16 spin-½ electrons on Haldane's sphere at 2l = 11 with Coulomb repulsion in graphene's n = 1 level, total spin 0

N = 16 spin-½ electrons share the 12 orbitals of one Landau level on a sphere, a finite shell with l = 11/2. That is the value 2l = (3/4) N − 1 of the singlet ν = 4/3 state. With n_m the number of pairs of angular momentum 2l − m (spin triplets for odd m, singlets otherwise), and Haldane's pseudopotentials V_m as coefficients,
H = 0.8111 n₀ + 0.5896 n₁ + 0.4646 n₂ + 0.3697 n₃ + 0.3252 n₄ + 0.2977 n₅ + 0.2791 n₆ + 0.2661 n₇ + 0.2569 n₈ + 0.2506 n₉ + 0.2466 n₁₀ + 0.2447 n₁₁.
These are the rounded values for 1/r (in units of e²/εℓ) in graphene's n = 1 level (equal parts of n = 0 and n = 1), with r the chord in magnetic lengths ℓ and radius √5. There is no neutralizing background. Bound the lowest energy E with total spin S = 0.

Bounds are rounded outwards (lower ones down, upper ones up), and the certificate's constant down. Gaps come from the printed numbers.

The 12 numbers n_m ≥ 0 sum to 120, of which S(S + 1)/2 + 3N(N − 2)/8 = 84 are triplets. Spread evenly over the pair states they give 51.161, the mean energy of all 70,785 states with S = S_z = 0. The best S = 0 vector in 11,483 occupation states (4 s) gives E ≤ 49.761. Gaps to the upper bound are given as shares of the 1.400 gained below that mean.

Minimizing ⟨H⟩ over mean n_m, under conditions that every state obeys, bounds E from below. The rank-k density multipole has the square G_k = 16 + 2 Σ R_k(m) n_m ≥ 0, where the 6j symbol in R_k(m) = 12(−1)^m{11/2 11/2 11−m; 11/2 11/2 k} makes it a polynomial in x = (11 − m)(12 − m)/71.5 − 1: R₁ = x, R₂ = (429 x² + 6 x − 143)/280. The spin density gives G′_k = 48 + 2 (Σ_triplet − 3 Σ_singlet) R_k n_m ≥ 0. The eight holes form h_m = n_m − (1/3) w_m ≥ 0 pairs in a channel of w_m states, so n₀ ≥ 23/3, n₁ ≥ 21, n₂ ≥ 19/3 and so on.
With G₁ alone, the minimum 42.627 has n₃ ≈ 82.13, n₄ = 36 and n₅ = 28/15, where R₁ ≈ 0.007, −0.217, −0.413 and G₁ = 0.
With G₁ and G₂ alone, the minimum 48.314 has n₁ ≈ 29.46, n₂ ≈ 8.73, n₃ ≈ 54.54 and n₁₀ ≈ 27.27, where R₂ ≈ −0.055, −0.403, −0.510, 0.916 and G₁ = G₂ = 0.
With G₁, …, G₃ alone, the minimum 49.378 has n₀ ≈ 16.46, n₁ ≈ 5.03, n₃ ≈ 69.30, n₈ ≈ 19.54 and n₉ ≈ 9.67, where R₃ ≈ 0.363, −0.429, −0.049, −0.167, −0.532 and G₁ = G₂ = G₃ = 0.
With G₁, …, G₆ alone, the minimum 49.409 has n₀ ≈ 18.83, n₃ ≈ 72.18, n₆ ≈ 5.72, n₇ ≈ 6.56, n₁₀ ≈ 11.45 and n₁₁ ≈ 5.26, where R₆ ≈ 0.025, −0.275, 0.340, −0.087, 0.413, 1.000 and G₁ = G₂ = G₃ = G₆ = 0.
Each row gives the bound, and the multipole that its minimum violates most (relative to its constant term), both from unrounded n_m.
conditions | E ≥ | gap | worst multipole | time
G_k, k ≤ 1 | 42.627 | 510% | G₂ = −101 | 1 ms
G_k, k ≤ 2 | 48.314 | 103% | G₃ = −67 | 2 ms
G_k, k ≤ 3 | 49.378 | 27% | G₆ = −46 | 2 ms
G_k, k ≤ 4 | 49.378 | 27% | G₆ = −46 | 3 ms
G_k, k ≤ 5 | 49.378 | 27% | G₆ = −46 | 3 ms
G_k, k ≤ 6 | 49.409 | 25% | G₇ = −63 | 4 ms
G_k, k ≤ 8 | 49.545 | 15% | G₉ = −16 | 4 ms
G_k, k ≤ 10 | 49.550 | 15% | G′₂ = −44 | 6 ms
all G_k, G′_k | 49.553 | 15% | all ≥ 0 | 10 ms
+ holes | 49.572 | 14% | all ≥ 0 | 20 ms
Onsager's choice, subtracting the potential's own multipole expansion, gives 49.544 (gap 16%).

A rounded certificate for the full linear program subtracts
0.15599 G₁ + 0.072 G₂ + 0.01762 G₃ + 0.00212 G₆ + 0.00208 G₇ + 0.00003 G′₂ + 0.00072 h₀ + 0.00647 h₂ + 0.00182 h₇ + 0.00218 h₁₁ − 0.00099 (triplets − 84)
from H, leaving the constant −4.016504 and pair energies ≥ 0.446560. So E ≥ 120·0.446560 − 4.016504 ≥ 49.570. The best trial state's excess of 0.191 over that sits, by unrounded values, in G₃ (35%), G₂ (30%), h₂ (15%), G₆ (8%) and G₇ (8%), with the other 4% in smaller terms. The unrounded certificate, which isn't printed, proves the stronger 49.572.

For cubic O, O†O + OO† has no three-body part, so it constrains the n_m too. Its positivity for O = a†a†a† (T1: 28 blocks up to 4×4, 70 ms) leaves the bound as it is. Adding O = a†a†a (T2: 33 blocks up to 12×12, 0.2 s) gives 49.687 (gap 5.3%). In all, 49.687 ≤ E ≤ 49.761, with the lower bound from the run with T2, whose own certificate isn't printed.

The mean n_m for m ≤ 9 at each optimum, and the structure factor from all the unrounded n_m (uncertified):
m | x | spread evenly | linear program | + T1, T2 | best trial
0 | 0.85 | 10.62 | 7.67 | 7.67 | 7.76
1 | 0.54 | 26.73 | 26.08 | 25.86 | 25.72
2 | 0.26 | 8.77 | 6.33 | 9.31 | 10.71
3 | 0.01 | 21.64 | 28.54 | 24.63 | 22.25
4 | −0.22 | 6.92 | 9.11 | 7.64 | 7.39
5 | −0.41 | 16.55 | 13.86 | 15.52 | 16.79
6 | −0.58 | 5.08 | 4.70 | 5.54 | 5.20
7 | −0.72 | 11.45 | 9.00 | 10.31 | 11.54
8 | −0.83 | 3.23 | 3.95 | 3.94 | 3.42
9 | −0.92 | 6.36 | 5.52 | 6.29 | 6.41
G_k/16 for k = 1, …, 11, linear program: 0, 0, 0, 1.12, 0.19, 0, 0, 0.27, 0.55, 0.40, 0.89.
+ T1, T2: 0.00, 0.03, 0.14, 0.65, 0.43, 0.31, 0.27, 0.34, 0.42, 0.52, 0.50.
Best trial: 0.00, 0.05, 0.23, 0.44, 0.49, 0.47, 0.44, 0.41, 0.39, 0.39, 0.41.

The same conditions, spin by spin:
S | E ≥ | E ≤
0 | 49.687 | 49.761
1 | 49.685 | 49.773
2 | 49.680 | 49.789
3 | 49.673 | 49.802
4 | 49.679 | 49.810
No spin is excluded for the ground state. A Zeeman term −B S_z forces S = 4 when B > 0.137.